Using the spin of an open shell in a 2-RDM bound: 7 electrons in 7 orbitals of H₃Si···H···SiH₃ with H1 1.69 Å from Si2 and 1.69 Å from Si6

The reacting complex H₃Si···H···SiH₃, with H1 1.69 Å from Si2 and 1.69 Å from Si6, in a straight line. Bond lengths in Å: Si6–H8, Si6–H9 1.46. We keep 7 electrons in 7 atom-centred combinations of ROHF/cc-pVDZ orbitals of the doublet, and freeze the other 28. They are 1 = s(H1), 2 = sp(Si2), 3 = sp(Si6), 4 = sp(Si6→H8), 5 = s(H8), 6 = sp(Si6→H9), 7 = s(H9).

H = Σ h_pq E_pq + ½ Σ (pq|rs)(E_pq E_rs − δ_qr E_ps), where E_pq = a_p†a_q + b_p†b_q, and a and b annihilate up and down electrons. Our bounds are for this finite model, defined by these rounded integrals, with h_pq = h_qp, (pq|rs) = (qp|rs) = (rs|pq) and all others zero. Repulsion integrals under 5 were replaced by their mean field. All energies are in millihartree.
h11 = −2196, h22 = −1484, h33 = −2113, h44 = −2113, h55 = −2018, h66 = −2113, h77 = −2018, h12 = −257, h13 = −249, h14 = −11, h15 = −1, h16 = −11, h17 = −1, h23 = 16, h25 = −10, h27 = −10, h34 = −101, h35 = −13, h36 = −101, h37 = −13, h45 = −312, h46 = −125, h47 = −24, h56 = −24, h57 = −10, h67 = −312
(11|11) = 834, (11|22) = 369, (11|33) = 368, (11|44) = 267, (11|55) = 203, (11|66) = 267, (11|77) = 203, (22|22) = 441, (22|33) = 202, (22|44) = 166, (22|55) = 140, (22|66) = 166, (22|77) = 140, (33|33) = 438, (33|44) = 374, (33|55) = 277, (33|66) = 374, (33|77) = 277, (44|44) = 466, (44|55) = 394, (44|66) = 382, (44|77) = 283, (55|55) = 781, (55|66) = 283, (55|77) = 216, (66|66) = 466, (66|77) = 395, (77|77) = 781
(12|12) = 13, (13|13) = 13, (34|34) = 42, (35|35) = 5, (36|36) = 42, (37|37) = 5, (45|45) = 15, (46|46) = 45, (47|47) = 5, (56|56) = 5, (67|67) = 15
(11|12) = 10, (11|13) = 10, (11|14) = −16, (11|16) = −16, (11|34) = 29, (11|35) = 5, (11|36) = 29, (11|37) = 5, (11|45) = −7, (11|46) = −13, (11|47) = 5, (11|56) = 5, (11|67) = −7, (22|12) = 21, (22|14) = −7, (22|16) = −7, (22|34) = 12, (22|36) = 12, (22|46) = −7, (33|13) = 20, (33|34) = 25, (33|35) = 5, (33|36) = 25, (33|37) = 5, (33|47) = 5, (33|56) = 5, (44|24) = 5, (44|34) = 23, (44|36) = −9, (44|37) = 6, (44|45) = 24, (44|46) = 27, (55|13) = −5, (55|24) = 5, (55|34) = 14, (55|35) = −18, (55|36) = −18, (55|37) = 5, (55|45) = 22, (55|46) = 25, (55|56) = −20, (55|67) = −8, (66|26) = 5, (66|34) = −9, (66|35) = 6, (66|36) = 23, (66|46) = 27, (66|67) = 24, (77|13) = −5, (77|26) = 5, (77|34) = −18, (77|35) = 5, (77|36) = 14, (77|37) = −18, (77|45) = −8, (77|46) = 25, (77|47) = −20, (77|67) = 22
(13|34) = 6, (13|36) = 6, (34|46) = −7, (34|67) = −7, (35|46) = −5, (36|45) = −7, (36|46) = −7, (37|46) = −5, (45|46) = 5, (46|47) = −5, (46|56) = −5, (46|67) = 5

How cheaply can we narrow the window on the energy E of the lowest doublet, and how much comes from its spin alone? The variational 2-RDM (two-electron reduced density matrix) lower bound, or bootstrap, is a semidefinite program. Its unknowns are the one- and two-body moments (expectation values), and it minimizes ⟨H⟩ under conditions that the true state meets. The moments that it finds, the minimizer, need not be those of any state. They can be taken real, and averaged over spin rotations. For an open shell, averaging over rotations makes the program smaller but the bound weaker. We start with the sum rules ⟨N⟩ = 7, ⟨E_pq N⟩ = 7⟨E_pq⟩ and ⟨S²⟩ = ¾, and with ⟨O†O⟩ ≥ 0 for every O that removes two electrons (the P condition), adds two (Q) or moves one (G). Our plan from the start is to take the state with Sz = S in place of the average over rotations. In the first step we compare that with some cheap conditions, and then we set a target for the gap. At each later step we try further conditions, going on to larger ones, up to a limit, if none gains much. We shortlist them by their results, and from that list keep the cheapest that meets the target, or else the cheapest that gains at least half as much as the best.

For orbital 1, say, α1 = a1†a1, β1 = b1†b1, α1′ = 1 − α1, and S1 is its spin. A configuration lists the number of electrons in each orbital. The upper bound comes from a trial state, here the lowest doublet eigenvector, at −9914.12. Its main configurations, with their weights rounded down, are 1111111 16.3%, 1111102 7.3%, 1110211 7.3%, 2101111 4.3%, 1111120 4.2%, 1112011 4.2%. Numbers are computed in floating point unless they are called proved. Proved bounds are rounded outwards. Unproved energies and gains can be off by 1 in their last digit, as we round them so that they add up. Working uses the printed numbers, an expectation value given without working uses the unrounded moments, and a 0 may be a small number rounded.

Step 1. P, Q and G give −9921.91, which leaves a gap of 7.79. We show a few of the moments, rounded, in units of 10⁻⁴. We mostly pick ones that differ a lot from the trial state's, or that a test below depends on.
moment | meaning | trial state | minimizer
S1·S2 | spin correlation of s(H1) and sp(Si2) | −2463 | −2584
S1·S3 | spin correlation of s(H1) and sp(Si6) | −2433 | −2516
S3·S4 | spin correlation of sp(Si6) and sp(Si6→H8) | 87 | 201
S3·S6 | spin correlation of sp(Si6) and sp(Si6→H9) | 87 | 201
S3·S7 | spin correlation of sp(Si6) and s(H9) | −103 | −190
E43 | an electron from sp(Si6) to sp(Si6→H8) | 922 | 955
E63 | an electron from sp(Si6) to sp(Si6→H9) | 920 | 954
Against the trial state, the minimizer changes the terms of H that move no electrons by −9.6. Among the others, it saves most on moving an electron from sp(Si6) to sp(Si6→H9) (−0.9), then an electron from sp(Si6) to sp(Si6→H8) (−0.9), then an electron from sp(Si6→H8) to sp(Si6→H9) (−0.5).

In this step we search separately for inequalities that involve the total spin, and reserve up to two numbered tests for them, even if other kinds of test promise more. To find the other numbered tests, we scan thousands of simple inequalities and equations at the minimizer, and pick a few that it breaks, favouring short ones with a large estimated gain.

(1) Let T = S1 + S2 + S3, the spin of s(H1), sp(Si2) and sp(Si6), and R = S − T. They must couple to spin ½, so T·S = ½(S² + T² − R²) is 0 if T² = 0, and otherwise has these ranges: T² = ¾, −¼ to ¾; T² = 2, −½ to 1; T² = 15/4, −¾ to 5/4. So T² − T·S ≥ 0.
⟨T·R⟩ = ⟨S1·S4 + S1·S5 + S1·S6 + S1·S7 + S2·S4 + S2·S5 + S2·S6 + S2·S7 + S3·S4 + S3·S5 + S3·S6 + S3·S7⟩ = −71 + 52 + (−70) + 52 + 28 + 19 + 28 + 19 + 201 + (−190) + 201 + (−190) = 79
With T·S = T² + T·R, ⟨T² − T·S⟩ = ⟨−T·R⟩ = −79, which is impossible. The trial state gives 40.

(2) X = α1 + α2 + α3 − 1 takes integer values, so X(X − 1) ≥ 0.
⟨½X(X − 1)⟩ = ⟨1 − α1 − α2 − α3 + α1α2 + α1α3 + α2α3⟩ = 10000 − 5429 − 4805 − 4699 + 1239 + 1202 + 2467 = −25, which is impossible. The trial state gives 11.3.

Erdahl's T2 condition is ⟨O†O + OO†⟩ ≥ 0 for any sum O of products of a creator followed by two annihilators. The three-body terms cancel.
(3) This tests the amplitude for moving an electron from sp(Si2) to sp(Si6) with the T2 operators u = b3†a1a2, v = b3†a1a3 and w = b2†a1a3, writing (u,v) for ⟨u†v + vu†⟩.
(u,u) = ⟨α1α2β3′ + α1′α2′β3⟩ = ⟨β3 + α1α2 − α1β3 − α2β3⟩ = 4699 + 1239 − 2879 − 1669 = 1390
(v,v) = ⟨α1α3β3′ + α1′α3′β3⟩ = ⟨β3 + α1α3 − α1β3 − α3β3⟩ = 4699 + 1202 − 2879 − 1248 = 1774
(w,w) = ⟨α1β2′α3 + α1′β2α3′⟩ = ⟨β2 − α1β2 + α1α3 − β2α3⟩ = 4805 − 2962 + 1202 − 1669 = 1376
(u,v) = ⟨a3†a2α1 − a3†a2β3⟩ = −1212 − 378 = −1590
(u,w) = ⟨−a3†b3†b2a2⟩ = 414
(v,w) = ⟨b3†b2 − b3†b2α1 − b3†b2α3⟩ = −202 − 0 − 378 = −580
For O = 12u + 11v + w, (O,O) = 144(1390) + 121(1774) + 1376 + 264(−1590) + 24(414) + 22(−580) = −6394, which is impossible. The trial state gives 7438.

T1 is like T2, but for products of three annihilators. T2′ extends T2 by letting each of its two squares add its own single annihilators, on any of the same orbitals, to O. Braces limit O to some orbitals. Three sets in braces give the orbitals for each of O's three factors. Doublet or quartet limits O to that spin. We can ask that a few orbitals have a positive reduced density matrix, with only the electron numbers and spins that the other orbitals can complete. Its higher moments are new unknowns, shared with any other condition on those orbitals.
A condition's cost is its number of Lagrange multipliers: one for an equation or inequality, and r(r + 1)/2 for each spin block with r rows, which makes 3724 for P, Q and G. Its least eigenvalue is that of its matrix at the current minimizer, in the moments' units, with a row for each distinct product of operators. Its gain is the rise in the bound when we add it and solve again. A density matrix has a row for each allowed state. Higher moments are chosen to make the least eigenvalue as large as possible, even where kept conditions share them.
Instead of averaging over rotations, we can take the member |ψ⟩ of the multiplet with Sz = S. Its up and down moments are then separate unknowns, the sum rules say that N↑ − 4, N↓ − 3 and S₊ = Σ a_p†b_p annihilate it, and each block has one change in Sz instead of one spin.
To search for good orbitals for a type of condition, we estimate the gains of many choices, solve with up to three of the most promising, and list the best. Other candidates may just take the orbitals of a numbered test. In all we solve with 15 conditions, and list 9.
condition | cost | least eigenvalue | gain
(3) with any coefficients | 6 | −24 | 0.17
(1) for every choice of orbitals | 35 | – | 0.34
(2) for every choice of orbitals | 35 | – | 0.39
density matrix of {1,2,3} | 105 | −3.7 | 1.61
T2 on {1,2,3,5} | 2380 | −58 | 1.37
T1 on {1,2,3,4,6,7} | 2695 | −58 | 3.88
T2′ on {2,3,4,5,6,7}†{3,7}{3,5,6} | 3546 | −48 | 1.40
doublet T2 on {2,3,4,5,6,7}†{4,5,6}{4,5,7} | 3570 | −49 | 1.44
P, Q and G for Sz = S | 10675 | – | 4.22
Taking Sz = S gains most in this table, but we put a low cap on the others' cost. Adding all of T1 instead would gain 6.20 at a cost of 6958. As planned, we take Sz = S from now on, and the gap falls to 3.57. We set a target of 0.7.

Step 2.
moment | meaning | trial state | minimizer
α1 − β1 | spin density of s(H1) | −795 | −815
α3 − β3 | spin density of sp(Si6) | 5200 | 5167
S3·S4 | spin correlation of sp(Si6) and sp(Si6→H8) | 87 | 149
S4·S6 | spin correlation of sp(Si6→H8) and sp(Si6→H9) | 49 | 114
E63 | an electron from sp(Si6) to sp(Si6→H9) | 920 | 938

(4) In a doublet, the spins of s(H1) and sp(Si6) are correlated equally along every axis, since 3 S1z S3z − S1·S3 has spin 2, which can't couple ½ to ½.
⟨3 S1z S3z − S1·S3⟩ = ⟨½ α1α3 − ½ β1α3 − ½ α1β3 + a1†b3†b1a3 + ½ β1β3⟩ = ½(2404) − ½(4459) − ½(1268) + 1643 + ½(21) = −8, which is impossible.

Spin-resolved P, Q and G count only the part of O|ψ⟩ whose spin equals its Sz = M ≥ 0. With O′ = [S₊, O] and O″ = [S₊, O′], its squared norm is ⟨O†O⟩ − ⟨O′†O′⟩/(2M + 2) + ⟨O″†O″⟩/(2(2M + 2)(2M + 3)). The quadrupole sum rules say that all two-body operators of spin 2 have zero expectation in a doublet.
We solve with 15 conditions, and list 11.
condition | cost | least eigenvalue | gain
quadrupole sum rules | 231 | – | 0.15
density matrix of {1,2,3} | 232 | – | 0.15
T1 on {4,5,6,7} | 620 | −18 | 0.27
density matrices of {1,2,3}, {3,4,5} and {4,6,7} | 696 | – | 0.34
density matrices of {1,2,3}, {3,4,5}, {4,5,6} and {4,6,7} | 928 | – | 0.48
spin-resolved P | 1456 | −19 | 0.13
spin-resolved Q | 1456 | −19 | 0.09
T1 on {3,4,5,6,7} | 2660 | −39 | 1.22
T1 on {3,4,7}{4,5,6,7}{1,4,5,6,7} | 5782 | −40 | 1.84
spin-resolved G | 6076 | −31 | 0.57
T2 on {1,2,3,4,5,6,7}†{4,5}{4,5,6} | 6468 | −23 | 0.36
We keep T1 on {3,4,5,6,7}, and the gap falls to 2.35.

Step 3.
moment | meaning | trial state | minimizer
α3 − β3 | spin density of sp(Si6) | 5200 | 5172
α7 − β7 | spin density of s(H9) | −37 | −28
S1·S3 | spin correlation of s(H1) and sp(Si6) | −2433 | −2455
S2·S4 | spin correlation of sp(Si2) and sp(Si6→H8) | 31 | −10
E31 | an electron from s(H1) to sp(Si6) | 6853 | 6863

(5) In a doublet, the spins of sp(Si6) and sp(Si6→H8) are correlated equally along every axis, since S3·S4 − 3 S3z S4z has spin 2, which can't couple ½ to ½.
⟨S3·S4 − 3 S3z S4z⟩ = ⟨−½ α3α4 + ½ β3α4 + ½ α3β4 − a3†b4†b3a4 − ½ β3β4⟩ = −½(3309) + ½(890) + ½(3115) − (−82) − ½(925) = −32.5, which is impossible.

(6) This tests the amplitude for moving an electron from sp(Si6) to sp(Si6→H8) with the T1 operators u = b1b2b3, v = b1b2b4 and w = b1b2b6.
(u,u) = ⟨β1β2β3 + β1′β2′β3′⟩ = ⟨1 − β1 − β2 − β3 + β1β2 + β1β3 + β2β3⟩ = 14
(v,v) = ⟨β1β2β4 + β1′β2′β4′⟩ = ⟨1 − β1 − β2 − β4 + β1β2 + β1β4 + β2β4⟩ = 1141
(w,w) = ⟨β1β2β6 + β1′β2′β6′⟩ = ⟨1 − β1 − β2 − β6 + β1β2 + β1β6 + β2β6⟩ = 1141
(u,v) = ⟨−b4†b3 + b4†b3β1 + b4†b3β2⟩ = −97
(u,w) = ⟨−b6†b3 + b6†b3β1 + b6†b3β2⟩ = −97
(v,w) = ⟨−b6†b4 + b6†b4β1 + b6†b4β2⟩ = −42
For O = 11u + v + w, (O,O) = 121(14) + 1141 + 1141 + 22(−97) + 22(−97) + 2(−42) = −376, which is impossible. The trial state gives 221. Mixing in 376/597 ≈ 63% of the trial state would repair it, so alone it can close at most that much of the gap.

We solve with 12 conditions, and list 9.
condition | cost | least eigenvalue | gain
(6) alone | 1 | – | 0.01
(6) with any coefficients | 6 | −3.0 | 0.01
quadrupole sum rules | 231 | – | 0.15
spin-resolved P | 1456 | −20 | 0.09
spin-resolved Q | 1456 | −13 | 0.05
T2 on {1,2,3,7}†{1}{1,3,5,7} | 1796 | −4.1 | 0.00
T1 on {1,3,4,6,7} | 2660 | −15 | 0.29
spin-resolved G | 6076 | −24 | 0.42
T1 on {3,5,6}{2,5,6,7}{2,3,4,6,7} | 6386 | −14 | 0.62
We keep spin-resolved G, and the gap falls to 1.93.

Step 4.
moment | meaning | trial state | minimizer
α3 − β3 | spin density of sp(Si6) | 5200 | 5164
α5 − β5 | spin density of s(H8) | −37 | −11
S2·S4 | spin correlation of sp(Si2) and sp(Si6→H8) | 31 | −15
S2·S6 | spin correlation of sp(Si2) and sp(Si6→H9) | 31 | −15
E31 | an electron from s(H1) to sp(Si6) | 6853 | 6862
Against the trial state, the minimizer changes the terms of H that move no electrons by −2.02. Among the others, it saves most on moving an electron from s(H1) to sp(Si6) (−0.48), then an electron from sp(Si6) to sp(Si6→H9) (−0.35), then an electron from sp(Si6) to sp(Si6→H8) (−0.35).

We solve with 12 conditions, and list 10.
condition | cost | least eigenvalue | gain
quadrupole sum rules | 231 | – | 0.11
T1 on {1,2,3,4} | 620 | −2.4 | 0.02
density matrices of {1,2,3}, {1,2,4}, {1,2,5} and {1,2,6} | 928 | – | 0.07
spin-resolved P | 1456 | −3.2 | 0.02
spin-resolved Q | 1456 | −3.1 | 0.02
T1 on {3,5,6}{2,5,6,7}{2,3,4,6,7} | 6386 | −8.7 | 0.44
T2 on {1,2,3,4,5,6,7}†{5,7}{5,6,7} | 6468 | −4.9 | 0.01
T1 on {1,3,4,5,6,7} | 8610 | −15 | 0.89
T2 on {1,3,4,5,6,7}†{4,6,7}{5,6,7} | 15852 | −8.6 | 0.18
T1 on {3,4,7}{1,2,3,5,6,7}{1,2,4,5,6,7} | 16244 | −18 | 1.22
We keep T1 on {1,3,4,5,6,7}, and the gap falls to 1.04.

Step 5. The unit is now 10⁻⁵.
moment | meaning | trial state | minimizer
α1 − β1 | spin density of s(H1) | −7948 | −7814
α3 − β3 | spin density of sp(Si6) | 51999 | 51757
S2·S4 | spin correlation of sp(Si2) and sp(Si6→H8) | 306 | 68
S2·S6 | spin correlation of sp(Si2) and sp(Si6→H9) | 306 | 67
E63 | an electron from sp(Si6) to sp(Si6→H9) | 9203 | 9277

(7) In a doublet, the spins of sp(Si2) and sp(Si6) are correlated equally along every axis, since 3 S2z S3z − S2·S3 has spin 2, which can't couple ½ to ½.
⟨3 S2z S3z − S2·S3⟩ = ⟨½ α2α3 − ½ β2α3 − ½ α2β3 + a2†b3†b2a3 + ½ β2β3⟩ = ½(48533) − ½(16355) − ½(16744) + (−7941) + ½(368) = −40, which is impossible.

We solve with 9 conditions, and list 7.
condition | cost | least eigenvalue | gain
quadrupole sum rules | 231 | – | 0.07
spin-resolved P | 1456 | −18 | 0.00
spin-resolved Q | 1456 | −21 | 0.01
T1 on {1,2,3,4,6} | 2660 | −39 | 0.06
T1 on {1,2,3,4,5} | 2660 | −41 | 0.03
T2 on {1,2,3,4,5}†{1,2}{1,2,3,4,5} | 14600 | −39 | 0.02
T1 on {3,4,7}{1,2,3,5,6,7}{1,2,4,5,6,7} | 16244 | −89 | 0.35
We keep T1 on {3,4,7}{1,2,3,5,6,7}{1,2,4,5,6,7}, and the gap falls to 0.69.

That meets the target. All three spin-resolved conditions and the quadrupole sum rules, in place of our additions, would leave 2.81. Leaving out each addition in turn would lose 0.00, 0.07, 0.02 and 0.35. So T1 on {3,4,5,6,7}, the costliest that the target can spare, could now be dropped, which would save 2660 and leave a gap of 0.69. For comparison, P, Q and G for Sz = S would leave 0.56 with all of T1 at a cost of 23016, or 0.02 with all of T2′ at a cost of 276276.

For the conditions that we kept, the Lagrange multipliers write H as a constant plus terms with nonnegative expectation values (a sum-of-squares certificate, too long to print). Rounding them and the trial state, checking in exact arithmetic and rounding the result outwards proves −9914.82 ≤ E ≤ −9914.12.
Evaluating the certificate in the trial state shows where the remaining gap is, rounded so as to add up: 0.01 in P, 0.03 in Q, 0.03 in G, 0.16 in spin-resolved G, 0.07 in T1 on {1,3,4,5,6,7} and 0.39 in T1 on {3,4,7}{1,2,3,5,6,7}{1,2,4,5,6,7}. The other condition has under 0.01.